Sobolev-type inequalities for a linear-plus-quadratic potential in three dimensions

(a) A particle in three dimensions has H = −∇² + V with V = r²/4 + 2r (ħ²/2m = 1). E₀ is its lowest energy. Bound E₀ from below by integrals over the classically allowed region.
(b) E₀ is its lowest energy with angular momentum ℓ = 1. The rest is as in (a).
(c) E₀ is its lowest energy with angular momentum ℓ = 3. The rest is as in (a).

Bounds are rounded outwards (lower ones down, upper ones up), and integrals are rounded up. Gaps and percentages come from the rounded numbers as printed.

(a) The ground state has no node, so work among radial states. Here ∇²ψ = ψ″ + 2ψ′/r, with weight r².

On the line, a well −v binds with energy at most κ², where κ^(2p − 1) = Cₚ∫vᵖ, C₁ = 1/2, C₂ = 3/16 and C₃ = 5/36 (Keller's sharp form of Sobolev's inequality). In the variable ln r, H ≥ μ says that the well r²(μ − V) binds with κ ≤ 1/2. V increases, so for μ = V(R) it is enough that Cₚ∫r^(2p − 1)(μ − V)ᵖ dr over (0, R) is at most (1/2)^(2p − 1).

With r = Rs, μ − V = a(1 − s²) + b(1 − s), where a = R²/4 and b = 2R. Let Iₚ = ∫r^(2p − 1)(μ − V)ᵖ over (0, R).

I₁ = R²(a/4 + b/6) = R⁴/16 + R³/3. At R = 1.3, with each term rounded up, that is at most 0.1786 + 0.7324 = 0.911, within the allowed 1, so E₀ ≥ (1/4)·1.3² + 2·1.3 = 1209/400 > 3.022.

I₂ = R⁴(a²/24 + 11ab/210 + b²/60) = R⁸/384 + 11R⁷/420 + R⁶/15. At R = 1.35, with each term rounded up, that is at most 0.0288 + 0.2141 + 0.4036 = 0.6465, within the allowed 2/3, so E₀ ≥ (1/4)·1.35² + 2·1.35 = 5049/1600 > 3.155.

I₃ = R⁶(a³/120 + 71a²b/4620 + ab²/105 + b³/504) = R¹²/7680 + 71R¹¹/36960 + R¹⁰/105 + R⁹/63. At R = 1.2, with each term rounded up, that is at most 0.0012 + 0.0143 + 0.059 + 0.082 = 0.1565, within the allowed 9/40, so E₀ ≥ (1/4)·1.2² + 2·1.2 = 69/25 = 2.76.

Upper bound. The mean energy of any trial state is at least E₀. The state ψ = e^(−a²r²/2) has ⟨rⁿ⁺²⟩/⟨rⁿ⟩ = (n + 3)/(2a²) and ⟨r⟩ = 2/(√π·a), and kinetic energy 3a²/2. So ⟨H⟩ = 3a²/2 + 3/(8a²) + 4/(√π·a), which has a minimum near a = 1.00, and a = 1 gives E₀ ≤ 3/2 + 3/8 + 4/√π = 15/8 + 4/√π < 4.132.

So 3.155 ≤ E₀ ≤ 4.132, a gap of 24% of the zero-point energy. Numerically (uncertified) E₀ ≈ 4.1248. On the same scale the lower bounds 3.022, 3.155 and 2.760 miss it by 27%, 24% and 33%, and the upper by 0.17%.

(b) Writing ψ = rYf(r), with Y a spherical harmonic, makes f a radial function in 5 dimensions, with ∇²f = f″ + 4f′/r and weight r⁴.

In the variable ln r, H ≥ μ says that the well r²(μ − V) binds with κ ≤ 3/2. V increases, so for μ = V(R) it is enough that Cₚ∫r^(2p − 1)(μ − V)ᵖ dr over (0, R) is at most (3/2)^(2p − 1).

With r = Rs, μ − V = a(1 − s²) + b(1 − s), where a = R²/4 and b = 2R.

I₁ = R²(a/4 + b/6) = R⁴/16 + R³/3. At R = 1.85, with each term rounded up, that is at most 0.733 + 2.111 = 2.844, within the allowed 3, so E₀ ≥ (1/4)·1.85² + 2·1.85 = 7289/1600 > 4.555.

I₂ = R⁴(a²/24 + 11ab/210 + b²/60) = R⁸/384 + 11R⁷/420 + R⁶/15. At R = 2.24, with each term rounded up, that is at most 1.66 + 7.42 + 8.43 = 17.51, within the allowed 18, so E₀ ≥ (1/4)·2.24² + 2·2.24 = 3584/625 > 5.734.

I₃ = R⁶(a³/120 + 71a²b/4620 + ab²/105 + b³/504) = R¹²/7680 + 71R¹¹/36960 + R¹⁰/105 + R⁹/63. At R = 2.18, with each term rounded up, that is at most 1.51 + 10.16 + 23.09 + 17.66 = 52.42, within the allowed 2187/40, so E₀ ≥ (1/4)·2.18² + 2·2.18 = 55481/10000 > 5.548.

Upper bound. The state f = e^(−a²r²/2) has ⟨rⁿ⁺²⟩/⟨rⁿ⟩ = (n + 5)/(2a²) and ⟨r⟩ = 8/(3√π·a), and kinetic energy 5a²/2. So ⟨H⟩ = 5a²/2 + 5/(8a²) + 16/(3√π·a), which has a minimum near a = 0.953, and a = 15/16 gives E₀ ≤ 1125/512 + 32/45 + 256/(45√π) < 6.118.

So 5.734 ≤ E₀ ≤ 6.118, a gap of 6.3% of the height above the bottom of the well. Numerically (uncertified) E₀ ≈ 6.1100. On the same scale the lower bounds 4.555, 5.734 and 5.548 miss it by 25%, 6.2% and 9.2%, and the upper by 0.13%.

(c) Writing ψ = r³Yf(r), with Y a spherical harmonic, makes f a radial function in 9 dimensions, with ∇²f = f″ + 8f′/r and weight r⁸.

In the variable ln r, H ≥ μ says that the well r²(μ − V) binds with κ ≤ 7/2. V increases, so for μ = V(R) it is enough that Cₚ∫r^(2p − 1)(μ − V)ᵖ dr over (0, R) is at most (7/2)^(2p − 1).

With r = Rs, μ − V = a(1 − s²) + b(1 − s), where a = R²/4 and b = 2R.

I₁ = R²(a/4 + b/6) = R⁴/16 + R³/3. At R = 2.4, with each term rounded up, that is at most 2.074 + 4.608 = 6.682, within the allowed 7, so E₀ ≥ (1/4)·2.4² + 2·2.4 = 156/25 = 6.24.

I₂ = R⁴(a²/24 + 11ab/210 + b²/60) = R⁸/384 + 11R⁷/420 + R⁶/15. At R = 3.28, with each term rounded up, that is at most 34.9 + 107 + 83.1 = 225, within the allowed 686/3, so E₀ ≥ (1/4)·3.28² + 2·3.28 = 5781/625 = 9.2496.

I₃ = R⁶(a³/120 + 71a²b/4620 + ab²/105 + b³/504) = R¹²/7680 + 71R¹¹/36960 + R¹⁰/105 + R⁹/63. At R = 3.33, with each term rounded up, that is at most 243 + 1073 + 1597 + 800 = 3713, within the allowed 151263/40, so E₀ ≥ (1/4)·3.33² + 2·3.33 > 9.4322.

Upper bound. The state f = e^(−a²r²/2) has ⟨rⁿ⁺²⟩/⟨rⁿ⟩ = (n + 9)/(2a²) and ⟨r⟩ = 128/(35√π·a), and kinetic energy 9a²/2. So ⟨H⟩ = 9a²/2 + 9/(8a²) + 256/(35√π·a), which has a minimum near a = 0.903, and a = 9/10 gives E₀ ≤ 729/200 + 25/18 + 512/(63√π) < 9.6191.

So 9.4322 ≤ E₀ ≤ 9.6191, a gap of 1.9% of the height above the bottom of the well. Numerically (uncertified) E₀ ≈ 9.61417. On the same scale the lower bounds 6.2400, 9.2496 and 9.4322 miss it by 35%, 3.8% and 1.9%, and the upper by 0.051%.